First stop band for sound in a laminate of four layers

Longitudinal waves cross an infinite laminate of period 1, obeying −(p u′)′ = λ w u with λ = (2πν)². Its layers have thicknesses d = 0.2, 0.3, 0.2 and 0.3, moduli p = 4, 2, 2 and 50, and densities w = 8, 2, 1.5 and 8. Bound the frequencies ν₁ and ν₂ at the edges of the first gap.

Bounds are rounded outwards (lower ones down, upper ones up). Percentages come from the printed numbers, and those after “at least” are rounded down.

The edges are the two lowest antiperiodic eigenvalues λⱼ = 1/xⱼ, and by Hadamard's theorem the period's transfer matrix has (2 + tr T)/4 = Π(1 − λxⱼ). A layer with r = d/p, m = wd and φ² = λrm multiplies (u, pu′) by [[cos φ, r sin φ/φ], [−λm sin φ/φ, cos φ]]. The running product T is a power series with exact rational coefficients, shown here cut short and rounded:

through layer | r | m | T₁₁ | T₁₂ | T₂₁ | T₂₂
1 | 0.05 | 1.6 | 1 − 0.04λ + 0.00026667λ² | 0.05 − 0.00066667λ | −1.6λ + 0.021333λ² | 1 − 0.04λ + 0.00026667λ²
2 | 0.15 | 0.6 | 1 − 0.325λ + 0.0092042λ² | 0.2 − 0.011167λ | −2.2λ + 0.12633λ² | 1 − 0.115λ + 0.0032542λ²
3 | 0.1 | 0.3 | 1 − 0.56λ + 0.02785λ² | 0.3 − 0.026167λ | −2.5λ + 0.25833λ² | 1 − 0.19λ + 0.0086667λ²
4 | 0.006 | 2.4 | 1 − 0.5822λ + 0.033477λ² | 0.306 − 0.029481λ | −4.9λ + 1.6261λ² | 1 − 0.9172λ + 0.074571λ²

The full, unrounded product has
(2 + tr T)/4 ≈ 1 − 0.37485 λ + 0.0270120 λ² − 0.000740847 λ³ + 1.05234×10⁻⁵ λ⁴ − 9.13932×10⁻⁸ λ⁵ + …

The xⱼ are the Green's operator's eigenvalues, all positive, and Newton's identities give its traces sₙ = Σ xⱼⁿ:
s₁ = Σr Σm/4 = 0.306×4.9/4 = 0.37485
s₂ ≈ 0.37485 s₁ − 0.0270120 × 2 ≈ 0.0864885
s₃ ≈ 0.37485 s₂ − 0.0270120 s₁ + 0.000740847 × 3 ≈ 0.0245173
s₄ ≈ 0.37485 s₃ − 0.0270120 s₂ + 0.000740847 s₁ − 1.05234×10⁻⁵ × 4 ≈ 0.00708970
s₅ ≈ 0.37485 s₄ − 0.0270120 s₃ + 0.000740847 s₂ − 1.05234×10⁻⁵ s₁ + 9.13932×10⁻⁸ × 5 ≈ 0.00205590

Since x₁ ≤ s₁, ν₁ ≥ 0.259 (Lyapunov, Krein). The ratio sₙ/sₙ₋₁ bounds x₁ from below, being a weighted mean of the xⱼ. Likewise the roots of (s₃ − xs₂)(s₅ − xs₄) = (s₄ − xs₃)² are Ritz values, and bound x₁ and x₂ from below. From these s₂ to s₅, x² − 0.33043x + 0.011695 ≈ 0, so x₁ ≥ 0.29011 and x₂ ≥ 0.0403. Each leaves less of s₅ for the other: x₁⁵ + x₂⁵ ≤ s₅, with x₂ ≤ x₁, gives x₁ ≤ 0.29014 and x₂ ≤ 0.0617. The exact traces confirm all four. Without rounding, in terms of ν = 1/(2π√x), and ending at other traces, against a true gap of about 0.4531 (uncertified, from the roots of 2 + tr T):

last trace | ν₁ | ν₂ | share of the gap proved
1 | ≥ 0.259 | ≥ 0.367 | none
2 | [0.293, 0.332] | ≥ 0.372 | 8.83%
3 | [0.2952, 0.2990] | ≥ 0.459 | 35.3%
4 | [0.29545, 0.29570] | [0.555, 1.020] | 57.2%
5 | [0.2954759, 0.2954844] | [0.657, 0.793] | 79.8%
6 | [0.2954770, 0.2954775] | [0.711, 0.761] | 91.7%
7 | [0.2954771, 0.2954772] | [0.734, 0.752] | 96.8%
8 | [0.2954771, 0.2954772] | [0.7440, 0.7497] | 99.0%
9 | [0.2954771, 0.2954772] | [0.7471, 0.7490] | 99.7%

Nine traces take 25 ms and forbid 0.2954772 < ν < 0.7471, a band 87% as wide as its central frequency. By their upper bounds, the two edges supply at least 77% and 12% of s₁, and 99% and 0.37% of s₃. The travel time is Σ√(rm) ≈ 0.283 + 0.300 + 0.173 + 0.120, so Bragg's condition gives ν ≈ 0.571, inside the gap.